# A lower bound from local energies: 5 electrons in 4 orbitals of the radical C=C(O)S[O]

The radical C₂H₃O₂S (SMILES C=C(O)S[O], with its heavy atoms numbered from the left). Bond lengths in Å: C1–C2 1.34; S–O5 1.49. We keep 5 electrons in 4 atom-centred combinations of ROHF/6-31G* orbitals of the doublet, and freeze the other 42. They are 1 = p(C1), 2 = p(C2), 3 = p(S), 4 = p(O5). Only the Coulomb integrals (pp|qq) are kept, and the mean field of the others is included in h. Off-diagonal elements of h that are smaller than 30 millihartree are dropped.

H = Σ h_pq E_pq + ½ Σ (pq|rs) (E_pq E_rs − δ_qr E_ps), where E_pq = a†_p↑ a_q↑ + a†_p↓ a_q↓. It is defined by these rounded integrals, in units of 10 millihartree, with h_pq = h_qp and (pq|rs) = (qp|rs) = (rs|pq). Any others are zero.
h11 = −122, h22 = −141, h33 = −162, h44 = −178, h12 = −16, h23 = −9, h34 = −12
(11|11) = 58, (11|22) = 34, (11|33) = 18, (11|44) = 14, (22|22) = 63, (22|33) = 26, (22|44) = 20, (33|33) = 49, (33|44) = 31, (44|44) = 76

Proved bounds are rounded outwards, and the gaps between them come from the printed numbers. Means, estimates and other approximate numbers below are rounded one at a time, so a list of them can miss its exact total in the last digit, and one that shows as zero may just be small. The bounds and gains that are used to compare choices come from unrounded coefficients, so a proof with rounded ones can differ from them. Choices that are combined are tuned again together, so their gains do not simply add.

The aim is to bound the lowest energy E with three up and two down electrons from below, using only a guess at the sizes of the ground state's amplitudes.

## A trial state

For an upper bound use a Gutzwiller state ψ. Start from the determinant with these molecular orbitals, given as unnormalized combinations of orbitals 1 to 4:
two electrons in each of (−1, 2, 16, 20) and (20, 14, 3, −3)
one up electron in (−5, 0, 20, −16)
Expand it in occupations of the original orbitals, and multiply each term by g_p for every doubly occupied p, with g = (0.5, 0.9, 0.85, 0.65).
Let z1 be the number of electrons in orbital 1 minus one, m1 its up electrons minus its down electrons, and so on. Summing exactly over the determinants of ψ gives, after rounding,
⟨z⟩ ≈ (0.05, −0.05, 0.51, 0.49)
⟨z²⟩ ≈ (0.32, 0.33, 0.52, 0.49)
The off-diagonal elements of h contribute −44.326 to its energy and the rest of H −488.536, both rounded up, so E ≤ −532.86.

## One square for each pair of determinants

Choose any positive number u_I for each determinant I. If H connects I and J by the element t, take the vector v = u_J |I⟩ ± u_I |J⟩, with the sign of t. The nonnegative operator |t| v v†/(u_I u_J) has that same element, and has |t| u_J/u_I and |t| u_I/u_J on its diagonal. Subtracting one of these for every such pair leaves a diagonal operator, with the values
e_I = H_II − Σ_J |H_IJ| u_J/u_I, summed over J ≠ I.
So E is at least the lowest of these local energies, which is Barta's inequality. The off-diagonal elements of H are the h_pq, for an electron that moves between p and q. Measure the local energies from −498, the lowest H_II, and write a determinant by what each orbital holds.

Taking every u = 1 gives Gershgorin's bound.

The lowest local energies are those of these determinants, and of any with the same sum:
|↑↓2↑⟩: 0 − 2·16 − 12 − 9 = −53
|↑↓↑2⟩: 1 − 2·16 − 2·9 − 12 = −61
|↓↑↑2⟩: 1 − 2·16 − 12 = −43
So E ≥ −498 − 61 = −559. The mean local energy, weighted by u², is about −4.08.
That mean is the energy of u itself when the signs are ignored, so no choice of u can give a bound above it.

## Improving the guess

Raising u for a determinant raises its own local energy and lowers its neighbours'. So u should grow where the local energy is lowest. Take u to be a product of factors g^f, like a Jastrow factor, where each f is a simple function of the occupations. These are the families to try:
- each orbital's charge: z1, z2, z3, z4
- Gutzwiller factors: z1², z2², z3², z4²
- each orbital's spin: m1, m2, m3, m4
- spins across the strong hops: m1 m2, m2 m3, m3 m4
- charges across the strong hops: z1 z2, z2 z3, z3 z4
- both ends of a strong hop charged: z1² z2², z2² z3², z3² z4²
- other pairs of charges: z1 z3, z1 z4, z2 z4
A family is promising if it accounts for much of the variation in the local energy. So each round shows the share of its variance, weighted by u², that a least-squares fit gains from the family. But the bound depends only on the lowest local energies, so a family helps only if it tells those determinants from their neighbours. The last column is the lowest local energy with that family added, when all the g are tuned to make it highest (computed, not proved). We take the best by that column, for up to four rounds. After each choice we tune the g with a preference for values near 1, round them, and then adjust them in steps of 0.01 to raise the bound. That preference, as well as the rounding, can leave the bound below the value in the table.

## Round 1

| family | share of the variance | lowest local energy |
| --- | --- | --- |
| each orbital's charge | 60% | −57.4 |
| Gutzwiller factors | 27% | −51.8 |
| each orbital's spin | 1% | −56.2 |
| spins across the strong hops | 13% | −48.2 |
| charges across the strong hops | 44% | −53.3 |
| both ends of a strong hop charged | 20% | −47.8 |
| other pairs of charges | 34% | −61.0 |

Take both ends of a strong hop charged. Tuning, rounding and adjusting the g gives
u = 0.66^(z1² z2²) · 1.28^(z2² z3²) · 0.55^(z3² z4²)

The lowest local energies are those of these determinants, and of any with the same sum, where the ratios are shown rounded:
|↑↓2↑⟩: 0 − 32·0.8448 − 21·1.0000 ≈ −48.03
|202↑⟩: 21 − 50·1.1837 − 12·0.7813 ≈ −47.56
|20↑2⟩: 24 − 32·1.515 − 12·1.280 − 9·0.833 ≈ −47.34
So E ≥ −498 − 48.04 = −546.04. The mean local energy, weighted by u², is about −9.09.

## Round 2

| family | share of the variance | lowest local energy |
| --- | --- | --- |
| each orbital's charge | 66% | −43.6 |
| Gutzwiller factors | 19% | −40.7 |
| each orbital's spin | 1% | −45.6 |
| spins across the strong hops | 7% | −40.6 |
| charges across the strong hops | 67% | −43.8 |
| other pairs of charges | 30% | −43.6 |

Take spins across the strong hops. Tuning, rounding and adjusting the g gives
u = 1.58^(z1² z2²) · 1.14^(z2² z3²) · 0.6^(z3² z4²) · 0.43^(m1 m2) · 1.02^(m2 m3) · 0.94^(m3 m4)

The lowest local energies are those of these determinants, and of any with the same sum, where the ratios are shown rounded:
|↑↓2↑⟩: 0 − 32·0.7745 − 12·0.9804 − 9·0.4574 ≈ −40.67
|↓↑2↑⟩: 0 − 32·0.7745 − 12·1.0200 − 9·0.4042 ≈ −40.66
|202↑⟩: 21 − 32·1.291 − 12·0.877 − 9·0.579 − 9·0.512 ≈ −40.66
So E ≥ −498 − 40.67 = −538.67. The mean local energy, weighted by u², is about −12.73.

## Round 3

| family | share of the variance | lowest local energy |
| --- | --- | --- |
| each orbital's charge | 66% | −38.1 |
| Gutzwiller factors | 1% | −38.5 |
| each orbital's spin | 2% | −38.1 |
| charges across the strong hops | 73% | −38.2 |
| other pairs of charges | 47% | −38.0 |

Take other pairs of charges. Tuning, rounding and adjusting the g gives
u = 1.51^(z1² z2²) · 1.05^(z2² z3²) · 0.64^(z3² z4²) · 0.43^(m1 m2) · 0.97^(m2 m3) · 1.1^(m3 m4) · 1.21^(z1 z3) · 1.01^(z1 z4) · 0.92^(z2 z4)

The lowest local energies are those of these determinants, and of any with the same sum, where the ratios are shown rounded:
|↓↑2↑⟩: 0 − 16·0.82494 − 12·0.97000 − 16·0.56344 − 9·0.47300 ≈ −38.11
|↑↓2↑⟩: 0 − 16·0.825 − 12·1.031 − 16·0.563 − 9·0.391 ≈ −38.10
|↑↑↓2⟩: 1 − 9·1.6477 − 9·1.3946 − 12·0.9700 ≈ −38.02
So E ≥ −498 − 38.12 = −536.12. The mean local energy, weighted by u², is about −15.37.

## Round 4

| family | share of the variance | lowest local energy |
| --- | --- | --- |
| each orbital's charge | 24% | −35.5 |
| Gutzwiller factors | 1% | −36.3 |
| each orbital's spin | 1% | −35.9 |
| charges across the strong hops | 23% | −38.0 |

Take each orbital's charge. Tuning, rounding and adjusting the g gives
u = 1.54^(z1² z2²) · 0.99^(z2² z3²) · 0.64^(z3² z4²) · 0.44^(m1 m2) · 0.93^(m2 m3) · 1.06^(m3 m4) · 1.36^(z1 z3) · 2.03^(z1 z4) · 1.61^(z2 z4) · 0.64^(z1) · 0.75^(z2) · 1.49^(z3) · 1.42^(z4)

The lowest local energies are those of these determinants, and of any with the same sum, where the ratios are shown rounded:
|↑↓2↑⟩: 0 − 16·0.7785 − 12·1.0248 − 16·0.5780 − 9·0.2089 ≈ −35.88
|↓↑↑2⟩: 1 − 12·1.13 − 16·0.78 − 16·0.68 ≈ −35.92
|022↑⟩: 32 − 32·1.730 − 12·1.038 ≈ −35.82
So E ≥ −498 − 35.92 = −533.92. The mean local energy, weighted by u², is about −34.11.

## Where the slack is

The bound is about 1.06 below the upper bound. In ψ the squares account for 0.34 of that, and local energies above the lowest for 0.72. A perfect u would make all the local energies equal, and give about −532.98 (computed, not proved), which is the lowest energy if every off-diagonal element of H is made negative. That is E itself, to these digits, so the fermions' signs cost nothing here.

## Result

So −533.92 ≤ E ≤ −532.86 is proved for this Hamiltonian. The window is 1.06 wide (about 11 millihartree). Diagonalizing in floating point gives E ≈ −532.98, which isn't part of the proof.